Testing a trial state with one node for a cosh-type well on the line

(a) A particle on the line has H = −d²/dx² + V with V = 4 cosh⁴x + 10 sech⁴x (ħ²/2m = 1). E₀ < E₁ < … are its levels among even states. Put y = sech²x ∈ (0, 1], so that y′ = −2y tanh x, tanh²x = 1 − y and V = 4/y² + 10y². The state ψ = (y − 7/8)φ with φ = sech⁴x has as many nodes as the eigenfunction of E₁, and mean energy C. Prove or refute the claim E₁ ≤ C.
(b) As in (a), with V = 4 cosh⁴x + 16 sech⁴x (which becomes 4/y² + 16y²) and ψ = (y − 5/6)φ.

Bounds are rounded outwards (lower ones down, upper ones up), and C is rounded towards E₁. Gaps and percentages come from the rounded numbers as printed.

(a) The variational principle covers the trial state only if it is orthogonal to the exact lowest state. Here ψ′/φ = (7/2 − 6y) tanh x. Averaging over the normalized φ², ⟨yⁿ⁺¹⟩/⟨yⁿ⟩ = 2(n + 4)/(2n + 9), so ⟨1/y²⟩ = 35/24, ⟨1/y⟩ = 7/6, ⟨y⟩ = 8/9, ⟨y²⟩ = 80/99, ⟨y³⟩ = 320/429 and ⟨y⁴⟩ = 896/1287. Then
  norm = ⟨49/64 − 7y/4 + y²⟩ = 49/64 − 14/9 + 80/99 = 115/6336
  kinetic = ⟨49/4 − 217y/4 + 78y² − 36y³⟩ = 49/4 − 434/9 + 2080/33 − 3840/143 = 1055/5148
  potential = ⟨49/(16y²) − 7/y + 4 + 245y²/32 − 35y³/2 + 10y⁴⟩ = 1715/384 − 49/6 + 4 + 1225/198 − 5600/429 + 8960/1287 = 65015/164736
so C = (1055/5148 + 65015/164736)/(115/6336) = 19755/598 > 33.0.

Let ξ = P exp(−∫W dx) have one node in x > 0. States that vanish at ξ's node form a subspace of codimension one, on which Barta's argument works on each side, so E₁ ≥ inf U with U = Hξ/ξ = V + W′ − W² + (2WP′ − P″)/P. W is chosen to cancel the pole, and primes mean d/dx. Take P = y − 13/15 and W = (39/(20y)) tanh x. Then
  2WP′ − P″ = −39/5 + 19y/5 + 6y² = (9 + 6y)(y − 13/15)
  V + W′ − W² = 79/(400y²) + 3081/(400y) − 39/20 + 10y²
  U = 79/(400y²) + 3081/(400y) + 141/20 + 6y + 10y²
  y²(U − 219/8) = 79/400 + 3081y/400 − 813y²/40 + 6y³ + 10y⁴ = (y − 13/20)²(3/20 + 19y + 10y²) + (1073/8000 − 13y/100) ≥ 0
so E₁ ≥ 219/8 > 27.3.

A second Ritz value is always an upper bound. Take φ = sech⁵x and the orthogonal χ = (y − 10/11)φ. Matrix elements are taken as (g, Hh) = ∫(g′h′ + Vgh). Averaging over the normalized φ², ⟨yⁿ⁺¹⟩/⟨yⁿ⟩ = 2(n + 5)/(2n + 11), so ⟨1/y²⟩ = 21/16, ⟨1/y⟩ = 9/8, ⟨y⟩ = 10/11, ⟨y²⟩ = 120/143, ⟨y³⟩ = 112/143 and ⟨y⁴⟩ = 1792/2431. Then
  (φ, Hφ) = ⟨4/y² + 25 − 25y + 10y²⟩ = 21/4 + 25 − 250/11 + 1200/143 = 9103/572
  (φ, Hχ) = ⟨−40/(11y²) + 4/y − 250/11 + 635y/11 − 485y²/11 + 10y³⟩ = −105/22 + 9/2 − 250/11 + 6350/121 − 58200/1573 + 1120/143 = 491/1573
  (χ, Hχ) = ⟨400/(121y²) − 80/(11y) + 2984/121 − 10200y/121 + 14629y²/121 − 739y³/11 + 10y⁴⟩ = 525/121 − 90/11 + 2984/121 − 102000/1331 + 1755480/17303 − 82768/1573 + 17920/2431 = 115553/294151
  ‖χ‖² = ⟨100/121 − 20y/11 + y²⟩ = 100/121 − 200/121 + 120/143 = 20/1573
The Ritz values solve (E − 9103/572)(E − 115553/3740) = 241081/31460, so E₀ ≤ 25863/1105 − √((364217/48620)² + 241081/31460) < 15.5 and E₁ ≤ 25863/1105 + √((364217/48620)² + 241081/31460) < 31.4. That is less than C, so the claim is true here.

So 27.3 ≤ E₁ ≤ 31.4, a gap of 28% of the spacing E₁ − E₀ (14.4). Numerically (uncertified) E₁ ≈ 29.67. On the same scale the lower bound misses it by 16%, and the upper by 12%.

(b) Here ψ′/φ = (10/3 − 6y) tanh x. Averaging over the normalized φ², ⟨yⁿ⁺¹⟩/⟨yⁿ⟩ = 2(n + 4)/(2n + 9), so ⟨1/y²⟩ = 35/24, ⟨1/y⟩ = 7/6, ⟨y⟩ = 8/9, ⟨y²⟩ = 80/99, ⟨y³⟩ = 320/429 and ⟨y⁴⟩ = 896/1287. Then
  norm = ⟨25/36 − 5y/3 + y²⟩ = 25/36 − 40/27 + 80/99 = 25/1188
  kinetic = ⟨100/9 − 460y/9 + 76y² − 36y³⟩ = 100/9 − 3680/81 + 6080/99 − 3840/143 = 2780/11583
  potential = ⟨25/(9y²) − 20/(3y) + 4 + 100y²/9 − 80y³/3 + 16y⁴⟩ = 875/216 − 70/9 + 4 + 8000/891 − 25600/1287 + 14336/1287 = 46303/92664
so C = (2780/11583 + 46303/92664)/(25/1188) = 68543/1950 > 35.150.

Take P = y − 13/15 and W = (39/(20y)) tanh x. Then
  2WP′ − P″ = −39/5 + 19y/5 + 6y² = (9 + 6y)(y − 13/15)
  V + W′ − W² = 79/(400y²) + 3081/(400y) − 39/20 + 16y²
  U = 79/(400y²) + 3081/(400y) + 141/20 + 6y + 16y²
  y²(U − 89/3) = 79/400 + 3081y/400 − 1357y²/60 + 6y³ + 16y⁴ = y(y − 7/12)²(74/3 + 16y) + (43/60)(y − 1/2)² + 11/600 + 277y/10800 ≥ 0
so E₁ ≥ 89/3 > 29.666.

Take φ = sech⁵x and the orthogonal χ = (y − 10/11)φ. Averaging over the normalized φ², ⟨yⁿ⁺¹⟩/⟨yⁿ⟩ = 2(n + 5)/(2n + 11), so ⟨1/y²⟩ = 21/16, ⟨1/y⟩ = 9/8, ⟨y⟩ = 10/11, ⟨y²⟩ = 120/143, ⟨y³⟩ = 112/143 and ⟨y⁴⟩ = 1792/2431. Then
  (φ, Hφ) = ⟨4/y² + 25 − 25y + 16y²⟩ = 21/4 + 25 − 250/11 + 1920/143 = 11983/572
  (φ, Hχ) = ⟨−40/(11y²) + 4/y − 250/11 + 635y/11 − 545y²/11 + 16y³⟩ = −105/22 + 9/2 − 250/11 + 6350/121 − 65400/1573 + 1792/143 = 683/1573
  (χ, Hχ) = ⟨400/(121y²) − 80/(11y) + 2984/121 − 10200y/121 + 15229y²/121 − 859y³/11 + 16y⁴⟩ = 525/121 − 90/11 + 2984/121 − 102000/1331 + 1827480/17303 − 96208/1573 + 28672/2431 = 127265/294151
  ‖χ‖² = ⟨100/121 − 20y/11 + y²⟩ = 100/121 − 200/121 + 120/143 = 20/1573
The Ritz values solve (E − 11983/572)(E − 25453/748) = 466489/31460, so E₀ ≤ 6075/221 − √((63589/9724)² + 466489/31460) < 19.900 and E₁ ≤ 6075/221 + √((63589/9724)² + 466489/31460) < 35.078. That is less than C, so the claim is true here.

So 29.666 ≤ E₁ ≤ 35.078, a gap of 41% of the spacing E₁ − E₀ (13.1). Numerically (uncertified) E₁ ≈ 32.8283. On the same scale the lower bound misses it by 24%, and the upper by 17%.